A quadrilateral in the magnetic field B = 4

The vertices are (0, 0), (3, 1), (2, 3) and (0, 1). Bound the lowest eigenvalue λ₁ of the continuum (−i∇ − A)², with curl A = B and hard walls.

Bounds, including that on |A|, are rounded outwards (lower ones down, upper ones up). Percentages come from the printed bounds.

The flux is 4×4.5/2π = 2.86 quanta. Take A = B(0.2x − 0.5y + 0.3, 0.5x − 0.2y − 0.6).

corner | A/B | squared
(0, 0) | (0.3, −0.6) | 0.45
(3, 1) | (0.4, 0.7) | 0.65
(2, 3) | (−0.8, −0.2) | 0.68
(0, 1) | (−0.2, −0.8) | 0.68

So |A| ≤ 0.825B, and by the triangle inequality no √λₙ moves faster than 0.825 per unit of B. If the bound so carried for level n exceeds Ritz value n − 1, Lehmann–Goerisch restores tight lower bounds below n. Each step thus spends at least one level. At B = 0, where Lehmann–Goerisch starts the chain from Liu's bound on a higher level, 5.2615 ≤ λ₁ ≤ 5.2616. Each row carries one bound to the next field, checks it against the Ritz value below it, and encloses λ₁ there.

at the old B | new B | carried bound | Ritz | λ₁
λ₂₀ ≥ 71.36 | 0.26 | (√71.36 − 0.2145)² ≥ 67.78 | λ₁₉ ≤ 66.64 | 5.265 to 5.266
λ₁₉ ≥ 66.02 | 0.28 | (√66.02 − 0.0165)² ≥ 65.75 | λ₁₈ ≤ 65.11 | 5.266 to 5.267
λ₁₈ ≥ 64.41 | 0.34 | (√64.41 − 0.0495)² ≥ 63.61 | λ₁₇ ≤ 62.73 | 5.268 to 5.269
λ₁₇ ≥ 62.18 | 0.52 | (√62.18 − 0.1485)² ≥ 59.86 | λ₁₆ ≤ 58.95 | 5.277 to 5.278
λ₁₆ ≥ 58.46 | 0.88 | (√58.46 − 0.297)² ≥ 54.00 | λ₁₅ ≤ 53.50 | 5.307 to 5.308
λ₁₅ ≥ 53.17 | 1.02 | (√53.17 − 0.1155)² ≥ 51.49 | λ₁₄ ≤ 51.06 | 5.323 to 5.324
λ₁₄ ≥ 50.62 | 1.18 | (√50.62 − 0.132)² ≥ 48.75 | λ₁₃ ≤ 48.46 | 5.344 to 5.345
λ₁₃ ≥ 48.35 | 1.38 | (√48.35 − 0.165)² ≥ 46.08 | λ₁₂ ≤ 45.78 | 5.375 to 5.376
λ₁₂ ≥ 45.32 | 1.68 | (√45.32 − 0.2475)² ≥ 42.04 | λ₁₁ ≤ 41.78 | 5.429 to 5.430
λ₁₁ ≥ 41.61 | 1.92 | (√41.61 − 0.198)² ≥ 39.09 | λ₁₀ ≤ 38.82 | 5.481 to 5.482
λ₁₀ ≥ 38.62 | 2.28 | (√38.62 − 0.297)² ≥ 35.01 | λ₉ ≤ 34.86 | 5.570 to 5.571
λ₉ ≥ 34.68 | 2.64 | (√34.68 − 0.297)² ≥ 31.27 | λ₈ ≤ 31.13 | 5.674 to 5.675
λ₈ ≥ 31.02 | 2.84 | (√31.02 − 0.165)² ≥ 29.20 | λ₇ ≤ 29.08 | 5.738 to 5.739
λ₇ ≥ 28.99 | 3.3 | (√28.99 − 0.3795)² ≥ 25.04 | λ₆ ≤ 24.78 | 5.901 to 5.902
λ₆ ≥ 24.73 | 3.76 | (√24.73 − 0.3795)² ≥ 21.09 | λ₅ ≤ 20.99 | 6.088 to 6.089
λ₅ ≥ 20.92 | 4 | (√20.92 − 0.198)² ≥ 19.14 | λ₄ ≤ 18.04 | 6.19432 to 6.19435

After 16 steps with 631 quintic functions (5.1 s), 6.19432 ≤ λ₁ ≤ 6.19435, a width of 0.0032% of the magnetic shift, which is about 6.19435 − 5.2615 = 0.93285. Also 9.526 ≤ λ₂ ≤ 9.527 and 13.71 ≤ λ₃ ≤ 13.72. The Landau bound λ₁ ≥ B reaches 65% of λ₁, and the diamagnetic bound, which is the field-free 5.2615, reaches 85%. Uncertified, the field-free state has the position covariance C ≈ [0.174, 0.054; 0.054, 0.129], so its shift B² det C/tr C ≈ 1.03 in the best linear gauge is 1.10 times the true one.